Density-matrix bounds for fluoroallene (H₂CCCHF) as the C1–C2 bond stretches, (8e, 8o)

The model geometry is Cs, with these bond lengths in Å: C1–C2 1.29; C2–C3 1.30; C3–F 1.35; C1–H1, C1–H2 1.08; C3–H3 1.08. Angles: C1–C2–C3 180°, F–C3–C2 123°, H1–C1–C2 122°, H3–C3–C2 125°. Dihedrals: H1–C1–C3–F −91°, H3–C3–C1–H1 89°. From there C1–C2 is set to r = 1.1, 1.29, 1.5, 1.9, 2.2, 2.6 and 3.2 Å, the pieces moving rigidly. At each point H is the Coulomb Hamiltonian of 8 electrons in the 8 natural orbitals of a ¹A′ CASSCF/cc-pVDZ solution, with 11 inner orbitals (9 a′, 2 a″) kept full. This finite model is defined by its integrals in double precision, and its lower bounds say nothing about the continuum.

Orbitals at 1.29 Å (Cs labels; main atomic weights):
1 (a′): σ(C1–C2); C1 2p 38%, C2 2p 28%, C2 2s 22%
2 (a′): σ(C3–H3); H3 1s 42%, C3 2p 39%
3 (a′): π(C1–C2); C1 2p 50%, C2 2p 48%
4 (a″): π(C2–C3); C3 2p 50%, C2 2p 48%
5 (a″): π*(C2–C3); C2 2p 47%, C3 2p 46%
6 (a′): π*(C1–C2); C1 2p 50%, C2 2p 47%
7 (a′): σ*(C3–H3); H3 1s 53%, C3 2p 21%
8 (a′): σ*(C1–C2); C2 2s 35%, C1 2p 24%, C1 2s 23%

E(r) is H's lowest singlet eigenvalue, in millihartree (mEh) from −214.714 hartree. The correlation energy will mean its depth below the restricted Hartree–Fock solution of H that is reached from Φ, the closed-shell determinant of these orbitals with most weight in that state. How do the lower bounds hold up along this path, and do MP2 or coupled cluster fall below them?

Energy bounds are rounded outwards (lower ones down, upper ones up), and MP2, CCSD and CCSD(T) energies towards E. The bounds' gaps, and the percentages that follow, come from the printed numbers.

⟨H⟩ is linear in the one- and two-electron density matrices (the moments), so its minimum under conditions that every state obeys is a lower bound, here certified in interval arithmetic. The minimizing moments are called the optimum. With annihilators a, occupations n = a†a and their total N, ⟨B†B⟩ ≥ 0 for any linear combination B of monomials aa (D), a†a† (Q) or a†a (G). For aaa (T1) or a†aa (T2), the three-electron terms cancel in ⟨B†B + BB†⟩ ≥ 0. The moments are spin-invariant, and obey the sum rules ⟨X(N − 8)⟩ = ⟨XS_z⟩ = 0 for X = 1 or a†a.

Full CI gives the trial state Ψ (¹A′), which is numerically exact, so the gaps below are the lower bounds' own slack.
r | natural occupations | weight of Φ | correlation energy | E ≤
1.1 Å | 1.99 1.98 1.96 1.93 0.07 0.04 0.02 0.01 | 0.93 | 86.3 | −6.526
1.29 Å | 1.98 1.98 1.93 1.93 0.07 0.07 0.02 0.02 | 0.91 | 103 | −102.740
1.5 Å | 1.98 1.97 1.92 1.87 0.13 0.08 0.03 0.02 | 0.88 | 125 | −83.258
1.9 Å | 1.98 1.91 1.91 1.68 0.32 0.09 0.09 0.02 | 0.76 | 177 | 28.320
2.2 Å | 1.98 1.90 1.81 1.47 0.53 0.19 0.10 0.02 | 0.62 | 214 | 95.126
2.6 Å | 1.98 1.89 1.56 1.21 0.78 0.44 0.11 0.02 | 0.42 | 176 | 142.989
3.2 Å | 1.98 1.88 1.23 1.06 0.94 0.77 0.12 0.02 | 0.25 | 115 | 163.016

Lower bounds, with each gap as a share of the correlation energy:
r | DQ | DQG | DQG+T1 | DQG+T1+T2
1.1 Å | −275 (311%) | −15.29 (10%) | −8.067 (1.8%) | −6.657 (0.15%)
1.29 Å | −537 (422%) | −113.57 (11%) | −104.90 (2.1%) | −102.987 (0.24%)
1.5 Å | −707 (499%) | −96.87 (11%) | −86.41 (2.5%) | −83.727 (0.38%)
1.9 Å | −957 (557%) | 9.33 (11%) | 23.07 (3.0%) | 27.245 (0.61%)
2.2 Å | −1026 (524%) | 74.2 (9.8%) | 89.13 (2.8%) | 93.807 (0.62%)
2.6 Å | −1059 (683%) | 121.3 (12%) | 137.68 (3.0%) | 141.788 (0.68%)
3.2 Å | −1078 (1079%) | 145.48 (15%) | 159.92 (2.7%) | 162.307 (0.62%)
mean seconds | 0.2 | 0.3 | 0.6 | 5.4

Next is the DQG optimum, uncertified. An eigenvalue is the least value of a condition's mean square over B with coefficients of norm 1 (– if above −10⁻⁵).
r | DQG gap | largest difference from Ψ's occupations | T1 eigenvalue | T2 eigenvalue | gap closed by T1
1.1 Å | 8.764 | 0.0069 | −0.0070 | −0.010 | 82%
1.29 Å | 10.83 | 0.0091 | −0.0094 | −0.013 | 80%
1.5 Å | 13.612 | 0.013 | −0.012 | −0.017 | 77%
1.9 Å | 18.99 | 0.017 | −0.016 | −0.024 | 72%
2.2 Å | 20.926 | 0.027 | −0.026 | −0.033 | 71%
2.6 Å | 21.689 | 0.060 | −0.038 | −0.057 | 76%
3.2 Å | 17.536 | 0.10 | −0.056 | −0.082 | 82%

At 1.29 Å, Ψ has the leading weights |22220000⟩ 0.913, |22202000⟩ 0.032, |22020200⟩ 0.027 (digits are occupations of that point's natural orbitals, in order). The DQG optimum violates T2, for example on orbitals 3 [π(C1–C2)], 4 [π(C2–C3)], 5 [π*(C2–C3)] and 6 [π*(C1–C2)]. Take B₁ = a†₆↓a₅↑a₃↑ and B₂ = a†₅↓a₅↑a₄↑ (braces are anticommutators).
rounded mean of | Ψ | DQG
{B₁†, B₁} = n₃↑n₅↑(1−n₆↓) + (1−n₃↑)(1−n₅↑)n₆↓ = n₆↓ + n₃↑n₅↑ − n₃↑n₆↓ − n₅↑n₆↓ | 0.063 | 0.058
{B₂†, B₂} = n₄↑n₅↑(1−n₅↓) + (1−n₄↑)(1−n₅↑)n₅↓ | 0.003 | 0.000
{B₁†, B₂} = −[n₅↑ + (1−n₅↑)]a†₃↑a†₅↓a₆↓a₄↑ = −a†₃↑a†₅↓a₆↓a₄↑ | 0.008 | 0.017
In the last column B₂ has a mean square of about zero, which by Cauchy–Schwarz leaves no room for such a cross term. For B = B₁ − 3B₂, ⟨B†B + BB†⟩ = 0.058 + 9×0.000 − 6×0.017 = −0.044, against 0.042 in Ψ. Alone, this 2×2 block gives E ≥ −113.20, closing 3.4% of the gap.

That optimum also violates T1, for example on orbitals 3 [π(C1–C2)], 4 [π(C2–C3)], 5 [π*(C2–C3)] and 6 [π*(C1–C2)]. Take B₁ = a₅↑a₃↓a₃↑ and B₂ = a₆↑a₄↓a₃↑.
rounded mean of | Ψ | DQG
{B₁†, B₁} = n₃↑n₃↓n₅↑ + (1−n₃↑)(1−n₃↓)(1−n₅↑) = 1 − n₃↑ − n₃↓ − n₅↑ + n₃↑n₃↓ + n₃↑n₅↑ + n₃↓n₅↑ | 0.063 | 0.059
{B₂†, B₂} = n₃↑n₄↓n₆↑ + (1−n₃↑)(1−n₄↓)(1−n₆↑) | 0.002 | 0.000
{B₁†, B₂} = [n₃↑ + (1−n₃↑)]a†₃↓a†₅↑a₆↑a₄↓ = a†₃↓a†₅↑a₆↑a₄↓ | −0.008 | −0.017
In the last column B₂ has a mean square of about zero, which by Cauchy–Schwarz leaves no room for such a cross term. For B = B₁ + 3B₂, ⟨B†B + BB†⟩ = 0.059 + 9×0.000 − 6×0.017 = −0.043, against 0.033 in Ψ. Alone, this 2×2 block gives E ≥ −113.44, closing 1.2% of the gap.

At 2.6 Å, where the DQG gap is largest in mEh, Ψ has the leading weights |22220000⟩ 0.422, |22202000⟩ 0.234, |22111100⟩ 0.134. The DQG optimum violates T2, for example on orbitals 2 [π(C2–C3)], 3 [σ(C1–C2)], 6 [σ*(C1–C2)] and 7 [π*(C2–C3)]. Take B₁ = a†₇↓a₆↑a₂↓ and B₂ = a†₇↓a₇↑a₃↓.
rounded mean of | Ψ | DQG
{B₁†, B₁} = n₂↓n₆↑(1−n₇↓) + (1−n₂↓)(1−n₆↑)n₇↓ = n₇↓ + n₂↓n₆↑ − n₂↓n₇↓ − n₆↑n₇↓ | 0.233 | 0.241
{B₂†, B₂} = n₃↓n₇↑(1−n₇↓) + (1−n₃↓)(1−n₇↑)n₇↓ | 0.019 | −0.002
{B₁†, B₂} = [(1−n₇↓) + n₇↓]a†₂↓a†₆↑a₇↑a₃↓ = a†₂↓a†₆↑a₇↑a₃↓ | −0.051 | −0.051
The last column's −0.002 for B₂ is already impossible, and the cross term makes it worse. For B = B₁ + 3B₂, ⟨B†B + BB†⟩ = 0.241 − 9×0.002 − 6×0.051 = −0.083, against 0.098 in Ψ. Alone, this 2×2 block gives E ≥ 121.9, closing 2.8% of the gap.

That optimum also violates T1, for example on orbitals 2 [π(C2–C3)] and 7 [π*(C2–C3)]. For B = a₇↑a₂↓a₂↑, {B†, B} = n₂↑n₂↓n₇↑ + (1−n₂↑)(1−n₂↓)(1−n₇↑) = 1 − n₂↑ − n₂↓ − n₇↑ + n₂↑n₂↓ + n₂↑n₇↑ + n₂↓n₇↑ has the mean 0.001 in Ψ, but −0.009 in that optimum. Alone, this inequality gives E ≥ 121.8, closing 2.3% of the gap.

At 3.2 Å, Ψ has the leading weights |22220000⟩ 0.252, |22202000⟩ 0.210, |22111100⟩ 0.209. The DQG optimum violates T1, for example on orbitals 3 [σ(C1–C2)], 4 [π(C1–C2)], 5 [π*(C1–C2)] and 6 [σ*(C1–C2)]. Take B₁ = a₅↓a₅↑a₃↑ and B₂ = a₆↓a₅↑a₄↑.
rounded mean of | Ψ | DQG
{B₁†, B₁} = n₃↑n₅↑n₅↓ + (1−n₃↑)(1−n₅↑)(1−n₅↓) = 1 − n₃↑ − n₅↑ − n₅↓ + n₃↑n₅↑ + n₃↑n₅↓ + n₅↑n₅↓ | 0.366 | 0.446
{B₂†, B₂} = n₄↑n₅↑n₆↓ + (1−n₄↑)(1−n₅↑)(1−n₆↓) | 0.152 | 0.049
{B₁†, B₂} = [n₅↑ + (1−n₅↑)]a†₃↑a†₅↓a₆↓a₄↑ = a†₃↑a†₅↓a₆↓a₄↑ | 0.233 | 0.180
In the last column the cross term's size exceeds the Cauchy–Schwarz limit √(0.446×0.049) = 0.148. For B = B₁ − 2B₂, ⟨B†B + BB†⟩ = 0.446 + 4×0.049 − 4×0.180 = −0.078, against 0.042 in Ψ. Alone, this 2×2 block, the better of two tried, gives E ≥ 145.54, closing 0.3% of the gap.

MP2, CCSD (iterated from the CISD amplitudes) and CCSD(T) are floating-point values for the same H, on the restricted Hartree–Fock solution that Φ relaxes to. A value below a lower bound is marked with the first rung that shows it. A – means that the method was not run, the reference being too poor, or did not converge. Unmarked values lie above E.
r | HOMO–LUMO gap (hartree) | MP2 | CCSD | CCSD(T)
1.1 Å | 0.66 | 20.7 | −6.391 | −6.460
1.29 Å | 0.66 | −70.9 | −102.48 | −102.587
1.5 Å | 0.53 | −45.6 | −82.67 | −82.86
1.9 Å | 0.37 | 80.8 | 30.6 | 29.04
2.2 Å | 0.31 | 204.1 | 105.4 | 75.8 < DQG+T1
2.6 Å | 0.37 | 280.1 | – | –
3.2 Å | 0.42 | 239.7 | 198.9 | 198.5
CCSD(T) is below this H's exact energy at 2.2 Å, by at least 93.807 − 75.8 = 18.007 mEh (8.4% of the correlation energy).

One point's lower bound and another's upper bound enclose E(3.2 Å) − E(1.29 Å), which the trial energies put at 265.756.
conditions | at least | at most | width over that
DQG | 145.48 − (−102.740) = 248.22 | 163.016 − (−113.57) = 276.586 | 11%
DQG+T1 | 159.92 − (−102.740) = 262.66 | 163.016 − (−104.90) = 267.916 | 2.0%
DQG+T1+T2 | 162.307 − (−102.740) = 265.047 | 163.016 − (−102.987) = 266.003 | 0.36%
DQG proves that 1.29 Å is the lowest of these points in this orbital space, whereas DQ cannot rule out 1.1 Å, 1.5 Å, 1.9 Å, 2.2 Å, 2.6 Å or 3.2 Å.